The mixture A₅B₄C₂ in a one-dimensional trap, with Gaussian forces

Five bosons A of mass 1, four bosons B of mass 4 and two bosons C of mass 3 move in ℝ, each with p²/2m + ½mx² (ħ = ω = 1). A pair at distance r has V = exp(−r²) for AA, V = −1.5 exp(−r²) for AB, V = −1.5 exp(−r²) for AC, V = −exp(−r²) for BB, V = −0.5 exp(−r²) for BC and V = 0.5 exp(−r²) for CC. E is the ground-state energy.

Bounds, including those on the pairs' levels, are rounded outwards (lower ones down, upper ones up). The gap and percentages come from the printed numbers.

The total mass is 5 + 16 + 6 = 27. Post's identity makes H − 1/2 a sum of pair terms ½wp² + ½kr² + V, with k = mm′/27 and w = (m + m′)²/(27mm′). Bazley's projection certifies their levels.
pair | number | k | w | √(wk) | first order | level ≥
AA | 10 | 1/27 | 4/27 | 0.07407 | 0.0370 + 0.5774 | 0.1884
AB | 20 | 4/27 | 25/108 | 0.1852 | 0.0926 − 1.0000 | −1.1143
AC | 10 | 1/9 | 16/81 | 0.1481 | 0.0741 − 0.9820 | −1.1437
BB | 6 | 16/27 | 4/27 | 0.296296 | 0.1481 − 0.8165 | −0.7106
BC | 8 | 4/9 | 49/324 | 0.25926 | 0.1296 − 0.3974 | −0.2842
CC | 1 | 1/3 | 4/27 | 0.2222 | 0.1111 + 0.3873 | 0.4541
So E ≥ 0.5 + 10 × 0.1884 − 20 × 1.1143 − 10 × 1.1437 − 6 × 0.7106 − 8 × 0.2842 + 0.4541 = −37.4221.

The internal kinetic energy of A₅, B₄ and C₂ can be reshared, since any normalized mix of pᵢ − P/N, pⱼ − P′/N′ and two species' relative momentum is conjugate to r, with P and P′ their total momenta. A share s from N bosons of total mass M gives like pairs w = 4s/M, and n unlike pairs √w = Σ√(s(N − 1)²/Mn) + √((M + M′)²/27MM′n). A gives 0.091 (was 5/27) to AA, 0.612 (was 16/27) to AB and 0.297 (was 2/9) to AC; B gives 0.485 (was 5/27) to AB, 0.406 (was 16/27) to BB and 0.109 (was 2/9) to BC; C gives 0.654 (was 5/27) to AC, 0.304 (was 16/27) to BC and 0.042 (was 2/9) to CC (0.77 s to optimize).
pair | w, rounded down | √(wk) | first order | level ≥
AA | 0.091 × 4/5 ≥ 0.072800 | 0.05193 | 0.0260 + 0.6452 | 0.1611
AB | [√(0.612 × 4/25) + √(0.485 × 9/320) + √(49/4800)]² ≥ 0.28169 | 0.20428 | 0.1021 − 0.9725 | −1.0790
AC | [√(0.297 × 8/25) + √(0.654 × 1/60) + √(121/8100)]² ≥ 0.28612 | 0.1783 | 0.0892 − 0.9294 | −1.0797
BB | 0.406 × 1/4 ≥ 0.10150 | 0.24525 | 0.1226 − 0.8410 | −0.7577
BC | [√(0.109 × 9/128) + √(0.304 × 1/48) + √(121/5184)]² ≥ 0.10233 | 0.21326 | 0.1066 − 0.4110 | −0.3202
CC | 0.042 × 2/3 ≥ 0.028000 | 0.09661 | 0.0483 + 0.4403 | 0.4126
Now E ≥ 0.5 + 10 × 0.1611 − 20 × 1.0790 − 10 × 1.0797 − 6 × 0.7577 − 8 × 0.3202 + 0.4126 = −36.9612.

From above take exp(−½Σar²), with a = −0.074 for AA, 0.52 for AB, 0.45 for AC, 1.2 for BB, 0.8 for BC and 0.34 for CC. A pair has ⟨r²⟩ = (1/2)R and ⟨exp(−r²)⟩ = (1 + R)^(−1/2), where R is its resistance in a network of conductances a. Modes within A have stiffness −5 × 0.074 + 4 × 0.52 + 2 × 0.45 = 2.61, within B have stiffness 5 × 0.52 + 4 × 1.2 + 2 × 0.8 = 9 and within C have stiffness 5 × 0.45 + 4 × 0.8 + 2 × 0.34 = 6.13. Energies are rounded up.
pair | R | (1/4)a(1/m + 1/m′) | (1/4)kR | ⟨V⟩ | all such pairs
AA | 2/2.61 ≈ 0.7663 | −0.0370 | 0.0071 | 0.7525 | 7.2260
AB | (4/5)/2.61 + (3/4)/9 + 1/13.04 ≈ 0.4665 | 0.1625 | 0.0173 | −1.2386 | −21.1760
AC | (4/5)/2.61 + (1/2)/6.13 + 1/8.462 ≈ 0.5063 | 0.1500 | 0.0141 | −1.2221 | −10.5800
BB | 2/9 ≈ 0.2222 | 0.1500 | 0.0330 | −0.9045 | −4.3290
BC | (3/4)/9 + (1/2)/6.13 + 1/9.541 ≈ 0.2697 | 0.1167 | 0.0300 | −0.4437 | −2.3760
CC | 2/6.13 ≈ 0.3263 | 0.0567 | 0.0272 | 0.4342 | 0.5181
With the centre of mass, E ≤ −30.2169.

So −36.9612 ≤ E ≤ −30.2169. The gap 6.7443 is 13% of the trial state's Σ|⟨V⟩| = 53.9, and resharing closed 6% of Post's. Gaussians of the unrounded widths overshoot the reshared levels by totals of 6.2225 for AA, 0.1731 for AB, 0.1299 for AC, 0.0023 for BB, 0.0108 for BC and 0.0703 for CC, leaving 0.1354 for the trial state's extra kinetic energy and rounding. Attraction wins, as E is below the free 5.5. Without the trap this state has internal energy −31.740 or less, so some of the atoms bind by themselves.

Changing only AB gives:
V for AB | A's share to AB | Post | reshared | upper
1.5 exp(−r²) | 0.369 | −4.983 | −4.552 | 9.948
−0.75 exp(−r²) | 0.45 | −24.725 | −24.352 | −18.144
−3 exp(−r²) | 0.761 | −64.057 | −63.043 | −55.698